Testing a local energy checked on a grid for a quartic potential on the line

(a) A particle on the line has H = −d²/dx² + V with V = 4x⁴ − x² + |x| (ħ²/2m = 1). E₀ is its lowest energy. The ground state has no node, so work among even states. By symmetry all formulas are written for x > 0. Let C be the least value of Hξ/ξ at x = 1/2, 1 and 2, where ξ > 0 has −ξ′/ξ = 2x². Prove or refute the claim E₀ ≥ C.
(b) A particle on the line has H = −d²/dx² + V with V = 4x⁴ − x² + |x| (ħ²/2m = 1). E₀ is its lowest energy among odd states. Writing ψ = xf(|x|) makes f a radial function in 3 dimensions, with ∇²f = f″ + 2f′/x and weight x². Below, x stands for |x|. Let C be the least value of Hξ/ξ at x = 1/2, 1 and 2, where ξ > 0 stands for f and has −ξ′/ξ = 3x²/2 + 1. Prove or refute the claim E₀ ≥ C.

Bounds are rounded outwards (lower ones down, upper ones up), and in the proof C is rounded towards E₀. Gaps and percentages come from the rounded numbers as printed.

(a) The local energy is 4x⁴ − x² + x + 4x − 4x⁴ = 5x − x², with the values
  x = 1/2: −1/4 + 5/2 = 9/4
  x = 1: −1 + 5 = 4
  x = 2: −4 + 10 = 6
so C = 9/4 = 2.25. But as x → 0 it tends to 0, which is lower, so Barta's inequality with ξ does not give C.

The state ψ = e^(−a²x²/2) has ⟨xⁿ⁺²⟩/⟨xⁿ⟩ = (n + 1)/(2a²) and ⟨x⟩ = 1/(√π·a), and kinetic energy a²/2. So ⟨H⟩ = a²/2 + 3/a⁴ − 1/(2a²) + 1/(√π·a), which has a minimum near a = 1.51, and a = 3/2 gives E₀ ≤ 9/8 + 16/27 − 2/9 + 2/(3√π) < 1.872. That is less than C, so the claim is false.

A valid lower bound. For real W(x), integrating ‖ψ′ + Wψ‖² by parts gives H = A†A + U, with A = d/dx + W and U = V + W′ − W² (W(0) = 0 leaves no boundary term). As A†A ≥ 0, E₀ ≥ inf U, and a number lies under U if the difference can be written with no negative term. With W = bx² + ax, U = (4 − b²)x⁴ − 2abx³ − (a² + 1)x² + (2b + 1)x + a, and inf U is largest near a = 1.60 and b = 0.484. For W = x²/2 + 13x/8,
  W′ = x + 13/8 and W² = x⁴/4 + 13x³/8 + 169x²/64
  U = 15x⁴/4 − 13x³/8 − 233x²/64 + 2x + 13/8
  U − 25/16 = 15x⁴/4 − 13x³/8 − 233x²/64 + 2x + 1/16 = x(x − 3/4)²(15x/4 + 4) + (1/4)(x − 1/2)² ≥ 0
so E₀ ≥ 25/16 > 1.562.

So 1.562 ≤ E₀ ≤ 1.872, a gap of 17% of the zero-point energy. Numerically (uncertified) E₀ ≈ 1.8418. On the same scale the lower bound misses it by 15%, and the upper by 1.6%. C = 2.25 lies above the numerical E₀ by 22% of that scale.

(b) The local energy is 4x⁴ − x² + x + (6x + 2/x) − (9x⁴/4 + 3x² + 1) = 7x⁴/4 − 4x² + 7x − 1 + 2/x, with the values
  x = 1/2: 7/64 − 1 + 7/2 − 1 + 4 = 359/64
  x = 1: 7/4 − 4 + 7 − 1 + 2 = 23/4
  x = 2: 28 − 16 + 14 − 1 + 1 = 26
so C = 359/64 < 5.61. But at x = 2/3 it is 28/81 − 16/9 + 14/3 − 1 + 3 = 424/81, which is lower, so Barta's inequality with ξ does not give C.

For real W(x), integrating ‖f′ + Wf‖² by parts gives H = A†A + U, with A = d/dx + W and U = V + div W − W², where div W = W′ + 2W/x (it is enough to treat f that vanish near x = 0). With W = bx² + a, U = (4 − b²)x⁴ − (2ab + 1)x² + (4b + 1)x − a² + 2a/x, and inf U is largest near a = 0.760 and b = 1.94. For W = 19x²/10 + 4/5,
  div W = 38x/5 + 8/(5x) and W² = 361x⁴/100 + 76x²/25 + 16/25
  U = 39x⁴/100 − 101x²/25 + 43x/5 − 16/25 + 8/(5x)
  x(U − 23/4) = 39x⁵/100 − 101x³/25 + 43x²/5 − 639x/100 + 8/5 = (x − 2/3)²[(x − 3/2)²(39x/100 + 8/5) + 7x²/80 + 69x/200] + x⁴/400 + 13x³/240 ≥ 0
so E₀ ≥ 23/4 = 5.75. That exceeds C, so the claim is true here.

Upper bound. The mean energy of any trial state is at least E₀. The state f = e^(−a²x²/2) has ⟨xⁿ⁺²⟩/⟨xⁿ⟩ = (n + 3)/(2a²) and ⟨x⟩ = 2/(√π·a), and kinetic energy 3a²/2. So ⟨H⟩ = 3a²/2 + 15/a⁴ − 3/(2a²) + 2/(√π·a), which has a minimum near a = 1.63, and a = 5/3 gives E₀ ≤ 25/6 + 243/125 − 27/50 + 6/(5√π) < 6.25.

So 5.75 ≤ E₀ ≤ 6.25, a gap of 8.1% of the height above the bottom of the well. Numerically (uncertified) E₀ ≈ 6.162. On the same scale the lower bound misses it by 6.7%, and the upper by 1.4%. C ≈ 5.609 lies below the numerical E₀ by 9.0% of that scale.